6 to 84 fermions held together by springs and Coulomb repulsion in two dimensions

N identical fermions move in the two-dimensional continuum at zero total momentum, with H = Σpᵢ²/2m + Σv(rᵢⱼ) over all pairs and v(r) = r² + 0.5/r. Units are ħ = m = 1. They have four spin states. Bound the bottom E of the spectrum when these hold 2 + 2 + 1 + 1, 4 + 4 + 4 + 4, 8 + 8 + 8 + 7 or 21 + 21 + 21 + 21 particles.

Bounds are rounded outwards (lower ones down, upper ones up), with each boson energy in the summary rounded up. Gaps come from the printed numbers.

Pairs. At zero total momentum H is the sum over pairs of ap² + v with a = 2/N (Hall–Post), so an even pair is above that operator's lowest even level, and an odd pair above its lowest odd one. Even pairs outnumber odd ones by at most Σ(column − row) over the Young diagram whose columns are the spin populations.
Stars. H is also half the sum, over each choice of a central particle, of the others moving independently around it in ap² + v with a = 1/(N − 1) (Lévy-Leblond). They must fill its levels by Pauli's rule. Let Fₙ be the sum of the lowest n states; labels such as 1p count the levels within a partial wave. A spin state with n particles then contributes [(N − n)Fₙ + nFₙ₋₁]/2.
Upper bounds come from determinants of oscillator orbitals, the lowest being exp(−r²/2s), filled in the order x, y, xx, xy, …. With Q quanta, their internal kinetic energy is (Q + (N − 1))/2s, and their potential energy is a sum of Talmi integrals Iₖ, the means of v in the densities r²ᵏ exp(−r²/2s). As v is convex in r², any tangent α + λr² lies below it, and that solvable problem bounds E from the same side (envelope theory).

N = 2 + 2 + 1 + 1. At a = 1/3 the even and odd levels are at least 2.120 and 2.869. The diagram gives 5, so at least 5 of the 15 pairs are odd, and E ≥ 10 × 2.120 + 5 × 2.869 ≥ 35.54. At a = 1/5 the lowest states are at or above 1.918 (1s) and 2.414 (1p ×2), so E ≥ 4 F₂ + 7 F₁ = 4 × 4.332 + 7 × 1.918 ≥ 30.75. The determinant has Q = 2 and ⟨H⟩ = 3.5/s + (39/4)I₀ + (9/2)I₁ + (3/4)I₂. At s = 0.373, I₀, I₁, … ≈ 1.77207, 2.00503, 2.62277, so ⟨H⟩ ≈ 9.3834 + 28.2674 and E ≤ 37.66. The tangent at r = 0.973 has α ≈ 0.7708 and λ ≈ 0.7286, so E ≥ 15α + 7√(12λ) ≥ 32.26.

N = 4 + 4 + 4 + 4. At a = 1/8 the even and odd levels are at least 1.774 and 2.102. The diagram gives 0, so at least 60 of the 120 pairs are odd, and E ≥ 60 × 1.774 + 60 × 2.102 ≥ 232.5. At a = 1/15 the lowest states are at or above 1.623 (1s), 1.805 (1p ×2) and 2.165 (1d ×2), so E ≥ 24 F₄ + 8 F₃ = 24 × 7.398 + 8 × 5.233 ≥ 219.4. The determinant has Q = 16 and ⟨H⟩ = 15.5/s + (1467/32)I₀ + (365/8)I₁ + (209/16)I₂ + (45/8)I₃ + (315/32)I₄. At s = 0.235, I₀, I₁, … ≈ 1.763, 1.586, 1.895, 2.284, 2.703, so ⟨H⟩ ≈ 66.0 + 217.4 and E ≤ 283.4. The tangent at r = 0.937 has α ≈ 0.8004 and λ ≈ 0.6961, so E ≥ 120α + 31√(32λ) ≥ 242.3.

N = 8 + 8 + 8 + 7. At a = 2/31 the even and odd levels are at least 1.617 and 1.793. The diagram gives −60, so on average at least 262.5 of the 465 pairs are odd, and E ≥ 202.5 × 1.617 + 262.5 × 1.793 ≥ 798.1. At a = 1/30 the lowest states are at or above 1.500 (1s), 1.591 (1p ×2), 1.803 (1d ×2), 2.071 (1f ×2) and 2.154 (2s), so E ≥ 34.5 F₈ + 24 F₇ + 3.5 F₆ = 34.5 × 14.584 + 24 × 12.430 + 3.5 × 10.359 ≥ 837.7. The determinant has Q = 53 and ⟨H⟩ = 41.5/s + ⟨V⟩. At s = 0.171, ⟨H⟩ ≈ 242.69 + 830.74 and E ≤ 1073.5. The tangent at r = 0.923 has α ≈ 0.81257 and λ ≈ 0.68207, so E ≥ 465α + 83√(62λ) ≥ 917.5.

N = 21 + 21 + 21 + 21. At a = 1/42 the even and odd levels are at least 1.453 and 1.518. The diagram gives −714, so at least 2100 of the 3486 pairs are odd, and E ≥ 1386 × 1.453 + 2100 × 1.518 ≥ 5201. At a = 1/83 the lowest states are at or above 1.378 (1s), 1.411 (1p ×2), 1.498 (1d ×2), 1.622 (1f ×2), 1.767 (2s), 1.770 (1g ×2), 1.804 (2p ×2), 1.899 (2d ×2), 1.935 (1h ×2), 2.031 (2f ×2), 2.110 (1i ×2) and 2.163 (3s), so E ≥ 126 F₂₁ + 42 F₂₀ = 126 × 37.468 + 42 × 35.305 ≥ 6203. The determinant has Q = 280 and ⟨H⟩ = 181.5/s + ⟨V⟩. At s = 0.105, ⟨H⟩ ≈ 1729 + 6173 and E ≤ 7902. The tangent at r = 0.909 has α ≈ 0.8251 and λ ≈ 0.6672, so E ≥ 3486α + 363√(168λ) ≥ 6719.

Summary. The first bound puts every pair in the even level. The gap is between the best lower bound and the upper one, relative to the trial state's kinetic energy.
N | no Pauli rule | parity | stars | envelope | upper bound | gap
2 + 2 + 1 + 1 | 31.80 | 35.54 | 30.75 | 32.26 | 37.66 | 23% (parity)
4 + 4 + 4 + 4 | 212.8 | 232.5 | 219.4 | 242.3 | 283.4 | 62% (envelope)
8 + 8 + 8 + 7 | 751.9 | 798.1 | 837.7 | 917.5 | 1073.5 | 64% (envelope)
21 + 21 + 21 + 21 | 5065 | 5201 | 6203 | 6719 | 7902 | 68% (envelope)
Subtracting the energy of a Gaussian state of as many bosons proves that antisymmetry costs at least 35.54 − 33.05 = 2.49 for N = 6, 242.3 − 232.6 = 9.7 for N = 16, 917.5 − 859.6 = 57.9 for N = 31 and 6719 − 6219 = 500 for N = 84.